Which solvable potential comes closest to a Coulomb potential with an exponential well?

In the continuum in three dimensions, H = −½∇² + V(r) in atomic units, with V(r) = −1/r − 8e^(−0.25r). With n radial nodes, bound the levels (n = 0, ℓ = 3), (n = 1, ℓ = 2), (n = 2, ℓ = 1) and (n = 0, ℓ = 6) by pointwise comparison with solvable potentials. Errors, in brackets, are relative to the binding energy.

Bounds are rounded outwards (lower ones down, upper ones up). Errors and the gap come from the printed numbers.

Let U be V plus the centrifugal term. If U − W ≥ c everywhere, min–max puts each level above c plus W's level, and U − W ≤ c puts it below. Each c is proved in interval arithmetic, for rounded parameters. Only some of the forms tried are listed. On each side the last is the best, leaving aside any that barely improves on a simpler one. Errors are measured from the middle of the node count's interval.

For n = 0, ℓ = 3, U = −1/r − 8e^(−0.25r) + 6/r², and a validated node count gives −3.2443 < E < −3.2442.
- The Coulomb form, W = ½[s(s − 1)/r² − b/r], has the level ½[−b²/(2n + 2s)²]. With s = 4 and b = 14: W = 6/r² − 7/r and U − W ≥ −1.893, tightest at r ≈ 2.3. Adding ½[−(14/8)²] ≈ −1.531 gives E ≥ −3.43 (5.7%).
- The Pöschl–Teller form, W = ½[α²s(s − 1)/sinh²(αr) − α²b(b + 1) sech²(αr)], has the level ½[−α²(b − s − 2n)²] if b > s + 2n. With α = 0.32, s = 3.56 and b = 8.77: W = 0.46661632/sinh²(0.32r) − 4.38696448 sech²(0.32r) and U − W ≥ −1.8648, tightest at r ≈ 1.7 and 3.0. Adding ½[−(0.32·5.21)²] ≈ −1.3898 gives E ≥ −3.255 (0.33%).
- From below, the search found no gain from moving s away from 4 in the Coulomb form.
- Kratzer, with s = 7.1 and b = 41.7: W = 21.655/r² − 20.85/r and U − W ≤ 1.173, tightest at r ≈ 2.2 and 9.7. Adding ½[−(41.7/14.2)²] ≈ −4.312 gives E ≤ −3.13 (3.5%).
- Pöschl–Teller, with α = 0.25, s = 4 and b = 14.1: W = 0.375/sinh²(0.25r) − 6.6534375 sech²(0.25r) and U − W ≤ 0.044, tightest at r ≈ 2.4. Adding ½[−(0.25·10.1)²] ≈ −3.188 gives E ≤ −3.14 (3.2%).
- The trigonometric Rosen–Morse form, W = ½[s(s − 1)α²/sin²(αr) − bα cot(αr)], has the level ½[−b²/(2n + 2s)² + α²(n + s)²] inside a wall at π/α. With α = 0.32, s = 4.97 and b = 16.8: W = 1.01022208/sin²(0.32r) − 2.688 cot(0.32r) and U − W ≤ −3.0689, tightest at r ≈ 1.6 and 3.1. Adding ½[1.5904² − (16.8/9.94)²] ≈ −0.1636 gives E ≤ −3.232 (0.38%).
The gap is 0.71%. This is how far the two best curves lie from U:
r | 1.3 | 1.8 | 2.5 | 3.2 | 4.1
probability inside r | 2% | 15% | 52% | 84% | 98%
Pöschl–Teller, below | 0.0271 | 0.0012 | 0.0037 | 0.0021 | 0.0563
trigonometric Rosen–Morse, above | 0.0321 | 0.0023 | 0.0057 | 0.0006 | 0.0579

For n = 1, ℓ = 2, U = −1/r − 8e^(−0.25r) + 3/r², and a validated node count gives −2.8887 < E < −2.8886.
- Coulomb, with s = 3 and b = 13.8: W = 3/r² − 6.9/r and U − W ≥ −1.937, tightest at r ≈ 2.3. Adding ½[−(13.8/8)²] ≈ −1.488 gives E ≥ −3.43 (19%).
- Pöschl–Teller, with α = 0.32, s = 2.57 and b = 9.27: W = 0.20658688/sinh²(0.32r) − 4.87438848 sech²(0.32r) and U − W ≥ −1.7913, tightest at r ≈ 1.2 and 3.6. Adding ½[−(0.32·4.7)²] ≈ −1.1310 gives E ≥ −2.923 (1.2%).
- Kratzer, with s = 6.42 and b = 40.3: W = 17.3982/r² − 20.15/r and U − W ≤ 1.124, tightest at r ≈ 2.0 and 10. Adding ½[−(40.3/14.84)²] ≈ −3.687 gives E ≤ −2.56 (11%).
- Pöschl–Teller, with α = 0.23, s = 3 and b = 15: W = 0.1587/sinh²(0.23r) − 6.348 sech²(0.23r) and U − W ≤ 0.022, tightest at r ≈ 2.8 and ∞. Adding ½[−(0.23·10)²] ≈ −2.645 gives E ≤ −2.62 (9.3%).
- Trigonometric Rosen–Morse, with α = 0.33, s = 3.96 and b = 15: W = 0.63824112/sin²(0.33r) − 2.475 cot(0.33r) and U − W ≤ −3.0436, tightest at r ≈ 1.2 and 3.7. Adding ½[1.6368² − (15/9.92)²] ≈ 0.1963 gives E ≤ −2.847 (1.4%).

For n = 2, ℓ = 1, U = −1/r − 8e^(−0.25r) + 1/r², and a validated node count gives −2.5523 < E < −2.5522.
- Coulomb, with s = 2 and b = 13.8: W = 1/r² − 6.9/r and U − W ≥ −1.937, tightest at r ≈ 2.3. Adding ½[−(13.8/8)²] ≈ −1.488 gives E ≥ −3.43 (34%).
- Pöschl–Teller, with α = 0.34, s = 1.6 and b = 9.26: W = 0.055488/sinh²(0.34r) − 5.49143928 sech²(0.34r) and U − W ≥ −1.8749, tightest at r ≈ 0.73 and 3.9. Adding ½[−(0.34·3.66)²] ≈ −0.7743 gives E ≥ −2.650 (3.8%).
- Kratzer, with s = 5.9 and b = 39.1: W = 14.455/r² − 19.55/r and U − W ≤ 1.066, tightest at r ≈ 1.9 and 11. Adding ½[−(39.1/15.8)²] ≈ −3.062 gives E ≤ −1.99 (22%).
- Pöschl–Teller, with α = 0.22, s = 2 and b = 15.5: W = 0.0484/sinh²(0.22r) − 6.18915 sech²(0.22r) and U − W ≤ 0.022, tightest at r ≈ 3.0 and ∞. Adding ½[−(0.22·9.5)²] ≈ −2.184 gives E ≤ −2.16 (15%).
- Trigonometric Rosen–Morse, with α = 0.35, s = 2.9 and b = 12.4: W = 0.3374875/sin²(0.35r) − 2.17 cot(0.35r) and U − W ≤ −3.101, tightest at r ≈ 0.82 and 4.1. Adding ½[1.715² − (12.4/9.8)²] ≈ 0.670 gives E ≤ −2.43 (4.8%).

For n = 0, ℓ = 6, U = −1/r − 8e^(−0.25r) + 21/r², and a validated node count gives −1.57603 < E < −1.57602.
- Coulomb, with s = 7 and b = 25.2: W = 21/r² − 12.6/r and U − W ≥ −0.0434, tightest at r ≈ 4.0. Adding ½[−(25.2/14)²] ≈ −1.6200 gives E ≥ −1.664 (5.6%).
- Pöschl–Teller, with α = 0.22, s = 6.22 and b = 12.5: W = 0.78573528/sinh²(0.22r) − 4.08375 sech²(0.22r) and U − W ≥ −0.62579, tightest at r ≈ 4.8. Adding ½[−(0.22·6.28)²] ≈ −0.95441 gives E ≥ −1.5802 (0.26%).
- Pöschl–Teller, with α = 0.2, s = 7 and b = 15.8: W = 0.84/sinh²(0.2r) − 5.3088 sech²(0.2r) and U − W ≤ 0.0225, tightest at r ≈ 4.0. Adding ½[−(0.2·8.8)²] ≈ −1.5488 gives E ≤ −1.526 (3.2%).
- Kratzer, with s = 10 and b = 49.8: W = 45/r² − 24.9/r and U − W ≤ 1.5346, tightest at r ≈ 3.6 and 7.0. Adding ½[−(49.8/20)²] ≈ −3.1001 gives E ≤ −1.565 (0.70%).
- Trigonometric Rosen–Morse, with α = 0.13, s = 8.96 and b = 36.5: W = 0.60266752/sin²(0.13r) − 2.3725 cot(0.13r) and U − W ≤ −0.17646, tightest at r ≈ 3.1 and 4.8. Adding ½[1.1648² − (36.5/17.92)²] ≈ −1.39596 gives E ≤ −1.5724 (0.23%).

By these comparisons, the step from (n = 0, ℓ = 3) up to (n = 1, ℓ = 2) is between 0.309 and 0.408, which proves their order.